Proving the ground-state spin of a C₈H₈ non-Kekulé diradical with one triangle as a hopping varies

The molecule is C₈H₈, with the SMILES [CH2]C(=C)C=C1C=C1[CH2]. Its eight carbons, numbered in that order, have one π orbital each, and the eight bonds are 1–2–3, 4–5–6–7–8, 2–4 and 5–7. The Hamiltonian is H = −t Σ hᵢⱼ + U Σ nᵢ↑nᵢ↓, where hᵢⱼ = Σσ (c†ᵢσ cⱼσ + h.c.) hops along a bond. Here t = 1 and U = 4, so energies are in units of t.

Let H(λ) be this Hamiltonian with the hopping on 5–6 multiplied by λ. E(S) is the finite model's lowest energy with eight electrons and total spin S. Which spin is lowest at each point of 0.2 ≤ λ ≤ 1?

Lower bounds are rounded down, intervals where the spin is proved are rounded inwards, and those that contain a crossing outwards. Percentages come from the printed intervals.

Values on a grid prove nothing in between, but each E is a minimum of functions linear in λ, and so is concave. It therefore lies above the chord through any two lower bounds, between their points, and below the straight line ⟨H(λ)⟩ of any one trial state, whose slope is that state's hopping energy on the scaled bonds per unit λ. The lower bounds below come from verified Cholesky factorizations (the numbers of multiplets are 1764 for S = 0 and 2352 for S = 1; 18 s in all), and the lines from the lowest state at each point, rounded upwards.

λ | E(0) ≥ | line above E(0) | E(1) ≥ | line above E(1) | other spins ≥
0.2 | −3.8976 | −3.8868 − 0.0537λ | −3.8722 | −3.8575 − 0.073λ | −3.3893
0.5 | −3.9276 | −3.8517 − 0.1515λ | −3.9150 | −3.8011 − 0.2275λ | −3.4011
0.6 | −3.9448 | −3.8279 − 0.1947λ | −3.9416 | −3.7559 − 0.3094λ | −3.4075
0.63 | −3.9509 | −3.8188 − 0.2094λ | −3.9514 | −3.7376 − 0.339λ | −3.4098
0.7 | −3.9669 | −3.7933 − 0.2478λ | −3.9778 | −3.6842 − 0.4193λ | −3.4155
1 | −4.0763 | −3.5594 − 0.5168λ | −4.1747 | −3.252 − 0.9225λ | −3.4559

The lines above E(1) from λ = 0.7 and 1 meet at λ ≈ 0.8589, at a height of −4.0443. The nearest rival chord, under E(0), is at −4.0248 there and clears both ends too, so S = 1 on that whole interval. Between λ = 0.7 and 0.63, the chord under E(0) minus the line −3.6842 − 0.4193λ above E(1) goes from 0.01081 to −0.002541, which gives S = 1 from 0.7 down to 0.644. The points were chosen one at a time, each near the middle of a long stretch that was still open. Using every interval's chords and the lines from its two ends, they decide this much:

point added | proved | share of the range left open
0.2 and 1 | S = 0 on (0.2, 0.278); S = 1 on (0.86, 1) | 73%
0.5 | S = 0 on (0.2, 0.533); S = 1 on (0.843, 1) | 39%
0.7 | S = 0 on (0.2, 0.576); S = 1 on (0.652, 1) | 9.5%
0.6 | S = 0 on (0.2, 0.618); S = 1 on (0.637, 1) | 2.4%
0.63 | S = 0 on (0.2, 0.6242); S = 1 on (0.6281, 1) | 0.49%

The singlet and the triplet cross somewhere in 0.6242 ≤ λ ≤ 0.6281. At λ = 0.63 their lines' slopes are −0.2094 and −0.339, so raising λ favours the triplet.